Eight spin-½ electrons on Haldane's sphere at 2l = 5 with V₀ repulsion, total spin 0

N = 8 spin-½ electrons share the 6 orbitals of one Landau level on a sphere, a finite shell with l = 5/2. That is the value 2l = (3/4) N − 1 of the singlet ν = 4/3 state. With n_m the number of pairs of angular momentum 2l − m (spin triplets for odd m, singlets otherwise), and Haldane's pseudopotentials V_m as coefficients,
H = n₀.
Bound the lowest energy E with total spin S = 0.

Bounds are rounded outwards (lower ones down, upper ones up), and the certificate's constant down. Gaps come from the printed numbers.

The 6 numbers n_m ≥ 0 sum to 28, of which S(S + 1)/2 + 3N(N − 2)/8 = 18 are triplets. Spread evenly over the pair states they give 5.23810, the mean energy of all 105 states with S = S_z = 0. The best S = 0 vector in 29 occupation states (10 ms) gives E ≤ 3.66667. Gaps to the upper bound are given as shares of the 1.57143 gained below that mean.

Minimizing ⟨H⟩ over mean n_m, under conditions that every state obeys, bounds E from below. The rank-k density multipole has the square G_k = 8 + 2 Σ R_k(m) n_m ≥ 0, where the 6j symbol in R_k(m) = 6(−1)^m{5/2 5/2 5−m; 5/2 5/2 k} makes it a polynomial in x = (5 − m)(6 − m)/17.5 − 1: R₁ = x, R₂ = (105 x² + 6 x − 35)/64. The spin density gives G′_k = 24 + 2 (Σ_triplet − 3 Σ_singlet) R_k n_m ≥ 0. The four holes form h_m = n_m − (1/3) w_m ≥ 0 pairs in a channel of w_m states, so n₀ ≥ 11/3, n₁ ≥ 9, n₂ ≥ 7/3 and so on.
The G_k with k ≤ 1 leave the bound at the trivial 0.
With G₁ and G₂ alone, the minimum 1.00529 has n₀ ≈ 1.00529, n₁ = 18, n₂ = 32/27 and n₄ = 164/21, where R₂ ≈ 0.357, −0.500, −0.414, 0.657 and G₁ = G₂ = 0.
With G₁, …, G₃ alone, the minimum 2.51322 has n₀ ≈ 2.513228, n₁ = 283/21, n₂ = 89/27, n₃ = 95/21 and n₄ = 88/21, where R₃ ≈ 0.119, −0.452, 0.376, 0.414, −0.314 and G₁ = G₂ = G₃ = 0.
Each row gives the bound, and the multipole that its minimum violates most (relative to its constant term), both from unrounded n_m.
conditions | E ≥ | gap | worst multipole | time
G_k, k ≤ 1 | 0.00000 | 233% | G₂ = −13 | <1 ms
G_k, k ≤ 2 | 1.00529 | 169% | G₃ = −12 | <1 ms
G_k, k ≤ 3 | 2.51322 | 73% | G′₂ = −2.3 | <1 ms
all G_k, G′_k | 2.53968 | 72% | all ≥ 0 | <1 ms
+ holes | 3.66666 | 0.00064% | all ≥ 0 | <1 ms

A rounded certificate for the full linear program subtracts
h₀
from H, leaving the constant 3.6666666 and pair energies ≥ 0.0000000. So E ≥ 0 + 3.6666666 ≥ 3.66666.

In all, 3.66666 ≤ E ≤ 3.66667.

The mean n_m at each optimum, and the structure factor from all the unrounded n_m (uncertified):
m | x | spread evenly | linear program | best trial
0 | 0.71 | 5.24 | 3.67 | 3.67
1 | 0.14 | 10.80 | 12.00 | 11.00
2 | −0.31 | 3.33 | 2.77 | 4.59
3 | −0.66 | 6.00 | 5.00 | 5.73
4 | −0.89 | 1.43 | 3.56 | 1.74
5 | −1.00 | 1.20 | 1.00 | 1.27
G_k/8 for k = 1, …, 5, linear program: 0.004, 0.50, 0, 0.33, 0.95.
Best trial: 0.04, 0.22, 0.44, 0.62, 0.56.

The same conditions, spin by spin, put each of S = 0, 1 and 2 between 3.66666 and 3.66667.
No spin is excluded for the ground state. A Zeeman term −B S_z forces S = 2 when B > 0.00001.